Boundary terms in a cluster bound for the Hubbard model on a chain with triangles, pentagons and four sites per cell at n = 1

Spin-½ electrons move on an infinite one-dimensional lattice with sites A, B, C and D in each cell. Each cell's bonds, with the far end's cell offset in brackets, are of four types:
  α: A–B
  β: A–D, A–D(1)
  γ: B–C, C–B(1)
  δ: B–B(1)
Coordination numbers are 3 for A, 5 for B, and 2 for C and D.

  H = −Σ_bonds t T_ij + Σ_sites U d_i,

with T_ij = Σ_σ (c†_iσ c_jσ + h.c.), n_i = n_i↑ + n_i↓ and d_i = n_i↑ n_i↓. Here t = 1 and U = 8. There is n = 1 electron per site, and e is the ground-state energy per site.

Take the clusters I = A0 B0 C0 B1 and II = A0 B0 C0 D1, with sites numbered 1 to 4 in that order. Sites are named by position, so B1 is site B of cell 1. Which equalities between the means of equivalent operators raise their lower bound on e most, starting from equal weights?

Bounds are rounded outwards (lower ones down, upper ones up). Gaps and percentages come from the printed numbers.

Averaging a ground state over the lattice's symmetries keeps its energy and gives equivalent terms equal means. So if a cluster operator h has the same total coefficient, for each type of term, as one cell of H − μ Σ n_i, then 4e − 4μ = ⟨h⟩, which is at least the lowest level λ of h over all sectors of particle number and Sᶻ. Each bound has its own best μ, and a cluster's means refer to a mixture of the lowest states of h with the right density. Cluster I has the bonds α 12, γ 23 34, δ 24. Cluster II has the bonds α 12, β 14, γ 23. Equal weights on all their symmetric copies give
  h on I = −0.5 T_12 − (2/3)(T_23 + T_34) − T_24 + 4(d_1 + d_3) + (8/3)(d_2 + d_4) − μ[0.5(n_1 + n_3) + (1/3)(n_2 + n_4)],
  h on II = −0.5 T_12 − 2 T_14 − (2/3) T_23 + 4(d_1 + d_3) + (8/3) d_2 + 8 d_4 − μ[0.5(n_1 + n_3) + (1/3) n_2 + n_4],
and, adding the two λ, e ≥ −0.9844 at μ ≈ 3.40. The largest sector has 36 states. Some of the means that should agree are (uncertified)
  d_1 in I 0.023, d_1 in II 0.112;
  d_2 in I 0.121, d_4 in I 0.099, d_2 in II 0.064;
  T_12 in I 0.507, T_12 in II 0.253;
  T_23 in I 0.161, T_34 in I 0.597, T_23 in II 1.242;
  n_2 in I 1.000, n_4 in I 0.946, n_2 in II 1.007;
  n_3 in I 1.046, n_3 in II 0.995.

Upper bounds come from trial states. Uncorrelated sites, filled at random so as to minimize just the on-site terms, have energy 0. A Hartree–Fock state (local spins up to 0.47, a net spin of 0.03 per site) gives e ≤ −0.3132. Matrix-product states of bond dimension 16, 40 and 100 give e ≤ −0.3821, −0.3957 and −0.3984. A gap is the distance from a lower bound to −0.3984, relative to the energy 0.3984 gained over the uncorrelated sites.

If operators F and G are equivalent in the lattice, a multiple of F − G may be added to h, and the best one forces ⟨F⟩ = ⟨G⟩. We write S_i for the spin at i, X_ij = Σ_σ (c†_iσ c_jσ + h.c.) n_i,−σ and Y_ij = Σ_σ (c†_iσ c_jσ + h.c.)(n_i,−σ − n_j,−σ)². For the five types of operator whose means disagree most, among simple ones on up to three orbitals, imposing just the most violated relation gives
  Y_23 in II − Y_23 in I, with mean 1.153: e ≥ −0.9388;
  T_23 in II − T_23 in I, with mean 1.081: e ≥ −0.9464;
  n_1 T_23 in II − n_1 T_23 in I, with mean 1.075: e ≥ −0.9466;
  n_1 S_2·S_3 in I − n_1 S_2·S_3 in II, with mean 0.779: e ≥ −0.9155;
  S_2·S_3 in I − S_2·S_3 in II, with mean 0.771: e ≥ −0.9154.
Each step below makes such trials and keeps the best, reoptimizing all coefficients. An arrow is a translation, and ~ another symmetry.
step | F | G | their sites | ⟨F⟩, ⟨G⟩ before | both after | lower bound | its rise as a share of the starting gap
1 | S_2·S_3 in I | S_2·S_3 in II | B0 C0 → B0 C0 | 0.115, −0.656 | −0.310 | −0.9154 | 12%
2 | Y_23 in II | Y_34 in I | B0 C0 ~ C0 B1 | 0.828, 0.008 | 0.338 | −0.8962 | 3.3%
3 | X_34 in I | X_32 in II | C0 B1 ~ C0 B0 | 0.338, 0.168 | 0.273 | −0.8871 | 1.6%
4 | n_3 S_1·S_2 in II | n_3 S_1·S_2 in I | C0 A0 B0 → C0 A0 B0 | −0.037, −0.233 | −0.075 | −0.8811 | 1.0%
5 | n_2 T_34 in I | n_4 T_23 in I | B0 C0 B1 ~ B1 B0 C0 | 0.296, 0.096 | 0.219 | −0.8793 | 0.3%
6 | X_43 in I | X_23 in II | B1 C0 ~ B0 C0 | 0.205, 0.057 | 0.161 | −0.8679 | 1.9%
7 | n_2 n_3 in II | n_3 n_4 in I | B0 C0 ~ C0 B1 | 1.033, 0.917 | 1.002 | −0.8602 | 1.3%
8 | n_2 d_1 in II | n_2 d_1 in I | B0 A0 → B0 A0 | 0.104, 0.004 | 0.069 | −0.8216 | 6.6%
9 | X_13 in II | X_13 in I | A0 C0 → A0 C0 | 0.012, −0.242 | −0.005 | −0.8178 | 0.6%
10 | n_1 d_2 in I | n_1 d_2 in II | A0 B0 → A0 B0 | 0.112, 0.010 | 0.058 | −0.7985 | 3.3%
11 | n_1 in I | n_1 in II | A0 → A0 | 1.055, 0.971 | 1.004 | −0.7856 | 2.2%
12 | X_42 in I | X_24 in I | B1 B0 ~ B0 B1 | 0.745, 0.515 | 0.615 | −0.7789 | 1.1%

At step 8 the largest mismatch, 0.460 between S_1·S_3 in II and S_1·S_3 in I, would have gained 0.0012, against 0.0386 for the one kept. Steps 1, 2, 3, 4, 5, 6, 7, 8, 9, 10 and 12 bring in operators that h did not contain. Rounded to three decimals, the final certificate, at μ = 3.537, adds to h
  0.241(S_2·S_3 in I − S_2·S_3 in II) + 0.756(Y_23 in II − Y_34 in I) + 0.579(X_34 in I − X_32 in II) + 0.254(n_3 S_1·S_2 in II − n_3 S_1·S_2 in I) + 0.09(n_2 T_34 in I − n_4 T_23 in I) + 0.29(X_43 in I − X_23 in II) + 0.586(n_2 n_3 in II − n_3 n_4 in I) + 3.319(n_2 d_1 in II − n_2 d_1 in I) + 0.089(X_13 in II − X_13 in I) + 1.609(n_1 d_2 in I − n_1 d_2 in II) + 1.121(n_1 in I − n_1 in II) + 0.229(X_42 in I − X_24 in I).
With 0, 1, 2, … electrons the lowest levels are about 0.00, −2.97, −5.78, −6.595, −6.596, −6.595, −5.88, −4.56, −1.98 on I; 0.00, −5.27, −8.61, −10.668, −10.669, −10.668, −6.62, −1.84, 5.68 on II. The proved minima give e ≥ [−6.5956 − 10.6687 + 3.537 × 4]/4 ≥ −0.7791. A separate certificate, not shown, has less rounded coefficients, and its own minima over all particle numbers give −0.7789.

Optimizing the weights of H's terms imposes 11 relations and gives −0.7514. Whole families, with P_ij = c†_i↑ c†_i↓ c_j↓ c_j↑ + h.c., S_ij = ½ c†_i σ c_j + h.c. (σ being the Pauli matrices) and R_kij = c†_k↑ c†_k↓ (c_i↓ c_j↑ + c_j↓ c_i↑) + h.c., add to that:
family | more relations | lower bound | share of that gap closed
+ X_ij | 9 | −0.7453 | 1.7%
+ S_k·S_ij | 4 | −0.7482 | 0.9%
+ T_ij | 1 | −0.7484 | 0.8%
+ n_i d_j | 9 | −0.7485 | 0.8%
+ n_k T_ij | 4 | −0.7489 | 0.7%
+ Y_ij | 4 | −0.7490 | 0.7%
+ n_k S_i·S_j | 4 | −0.7492 | 0.6%
+ S_i·S_j | 4 | −0.7493 | 0.6%
+ R_kij | 4 | −0.7494 | 0.6%
+ d_k S_i·S_j | 4 | −0.7497 | 0.5%
+ d_k T_ij | 4 | −0.7502 | 0.3%
+ n_i n_j | 4 | −0.7508 | 0.2%
+ P_ij | 4 | −0.7511 | 0.1%
+ the families on up to two orbitals together | 39 | −0.7425 | 2.5%
+ the families on up to three orbitals together | 64 | −0.7419 | 2.7%
The first eight families' largest mismatches at the optimized weights are X_13 in II 0.018 against X_13 in I −0.215; S_1·S_23 in I 0.114 against S_1·S_23 in II −0.003; T_13 in II 0.003 against T_13 in I −0.238; n_2 d_3 in I 0.023 against n_2 d_3 in II 0.006; n_2 T_13 in II −0.033 against n_2 T_13 in I −0.241; Y_13 in II −0.004 against Y_13 in I −0.172; n_2 S_1·S_3 in II −0.008 against n_2 S_1·S_3 in I −0.375; S_1·S_3 in II −0.008 against S_1·S_3 in I −0.369.
The families d_i d_j and n_k n_i n_j, with five relations in all, gain next to nothing alone and have no row. The last row took 0.7 s from a warm start, and the twelve chosen relations reach 85% of its gain over their starting point.

The gap 0.3435 of the best bound splits among the terms of H by the difference of their uncertified means:
term | coefficient per site | mean in the bound | in the best trial state | part of the gap
d_i on A | 2 | 0.0819 | 0.0548 | −0.054
d_i on B | 2 | 0.0793 | 0.0621 | −0.034
d_i on C | 2 | 0.0383 | 0.0330 | −0.011
d_i on D | 2 | 0.0744 | 0.0363 | −0.076
T_ij on α bonds | −0.25 | 0.4043 | 0.5518 | −0.037
T_ij on β bonds | −0.5 | 1.3880 | 0.5848 | 0.402
T_ij on γ bonds | −0.5 | 0.3142 | 0.5884 | −0.137
T_ij on δ bonds | −0.25 | 1.3499 | 0.1853 | 0.291

Result: −0.7419 ≤ e ≤ −0.3984, a gap of 86%. The lower bound comes from adding the families on up to three orbitals together, by a separate certificate that is not shown. The best mean-field energy found, −0.3132, is too high by 0.0852 to 0.4287.